Do 3pπ and 4fπ cross in BBe⁸⁺?

An electron in ℝ³ has H = −½Δ − 5/r_A − 4/r_B in atomic units, with A and B fixed R apart. In ξ = (r_A+r_B)/R and η = (r_B−r_A)/R, the level 3pπ has axial angular momentum m = 1, one node in ξ and no node in η, and 4fπ has m = 1, no node in ξ and 2 nodes in η (the names are those of the united atom). Are their energies E(R) ever equal?

Bounds are rounded outwards (lower ones down, upper ones up). The column "apart by at least" and the percentage come from the printed bounds.

3pπ starts from charge 9's 3p as −9/2 + 4R². At large R, 3pπ becomes A's n = 3 parabolic state with n₁ = 1, n₂ = 0, at −25/18. There it is about −25/18 − 4/R + 18/(5R²).
4fπ starts from charge 9's 4f as −81/32 − 0.1205R². 2pπ, 3dπ and 4fπ never cross, so at large R they end at −25/8 (n = 2 on A), −2 (n = 2 on B) and −25/18 (n = 3 on A), 4fπ with parabolic numbers n₁ = 0, n₂ = 1. There it is about −25/18 − 4/R − 18/(5R²).
These series put 3pπ lower at small R and 4fπ lower at large R.

With E = −2p²/R², 2r_Ar_B(H−E) is the sum of X = −∂(ξ²−1)∂ + 1/(ξ²−1) + p²(ξ²−1) − 9Rξ on ξ > 1 and Y = −∂(1−η²)∂ + 1/(1−η²) + p²(1−η²) − Rη on |η| < 1. 3pπ pairs X's second eigenvalue α with Y's lowest β, and 4fπ the lowest with the third. As α + β grows with p and vanishes at the level, a level is above a trial energy exactly when its α + β > 0 there. On Laguerre and Legendre series, X and Y are diagonal plus a sum of squares. Dropping the squares beyond a cut gives exact floors under α and β, and zeroing the coefficients beyond it gives ceilings.
At R = 1.5 and p = 1.8, 3pπ has α ≤ −5.4 and β ≤ 4.4, so α + β ≤ −1; 4fπ has α ≥ −13.3 and β ≥ 13.7, so α + β ≥ 0.4. So 3pπ < −2(1.8/1.5)² < 4fπ.
At R = 2.5 and p = 2.9, 3pπ has α ≥ −6.5 and β ≥ 7.6, so α + β ≥ 1.1; 4fπ has α ≤ −17.6 and β ≤ 16.7, so α + β ≤ −0.9. So 4fπ < −2(2.9/2.5)² < 3pπ.
Hence they cross between 1.5 and 2.5. At 2.5, cuts at N Laguerre and L Legendre terms give:
N | L | 4fπ | 3pπ | apart by at least | time
3 | 4 | [−3.58, −2.81] | [−2.61, −2.56] | 0.2 | 6 ms
3 | 6 | [−2.867, −2.854] | [−2.570, −2.568] | 0.284 | 6 ms

Bisecting [1.5, 2.5], with cuts that enclose each level to 1/30 of their difference before rounding:
R | 3pπ | 4fπ | lower | N, L (each the larger of the two levels')
2 | [−2.783, −2.780] | [−2.846, −2.845] | 4fπ | 3, 7
1.8 | [−2.887, −2.885] | [−2.824, −2.821] | 3pπ | 3, 6
1.9 | [−2.8319, −2.8318] | [−2.8352, −2.8350] | 4fπ | 4, 7
1.85 | [−2.860, −2.858] | [−2.829, −2.828] | 3pπ | 3, 7
1.88 | [−2.8427, −2.8423] | [−2.8328, −2.8326] | 3pπ | 4, 7
1.89 | [−2.8372, −2.8370] | [−2.8340, −2.8338] | 3pπ | 4, 7
1.895 | [−2.834478, −2.834476] | [−2.834504, −2.834503] | 4fπ | 5, 9
A crossing lies in [1.89, 1.895], a range of 0.26%. The product RE falls as R grows, by the virial theorem, so the energy there is between 1.895×(−2.8345)/1.89 ≥ −2.842 and 1.89×(−2.8371)/1.895 ≤ −2.829, using long cuts for 3pπ's floor at 1.895 and its ceiling at 1.89.

There, uncertified, 3pπ has kinetic energy 1.84, ⟨ξ⟩ = 1.90 and ⟨η⟩ = 0.30 in its eigenfunctions of X and Y, and 4fπ has 3.06, 1.74 and −0.03, so the slopes differ by 1.22/1.89 ≈ 0.65. Both have m = 1, yet the non-crossing rule fails, because α is a further conserved quantity: about −5.64 for 3pπ and −14.8 for 4fπ.

Since RE falls, on a stretch [x, y] the difference 3pπ − 4fπ is at least (y × 3pπ's floor at y − x × 4fπ's ceiling at x)/y:
on [4.06, 5], (4.06×2.58 − 5×2.06)/5 ≥ 0.0349;
on [3.27, 4.06], (3.27×2.75 − 4.06×2.19)/4.06 ≥ 0.0249;
on [2.77, 3.27], (2.77×2.83 − 3.27×2.35)/3.27 ≥ 0.0472;
on [2.5, 2.77], (2.5×2.85 − 2.77×2.48)/2.77 ≥ 0.0922.
That excludes a crossing from 2.5 to 5.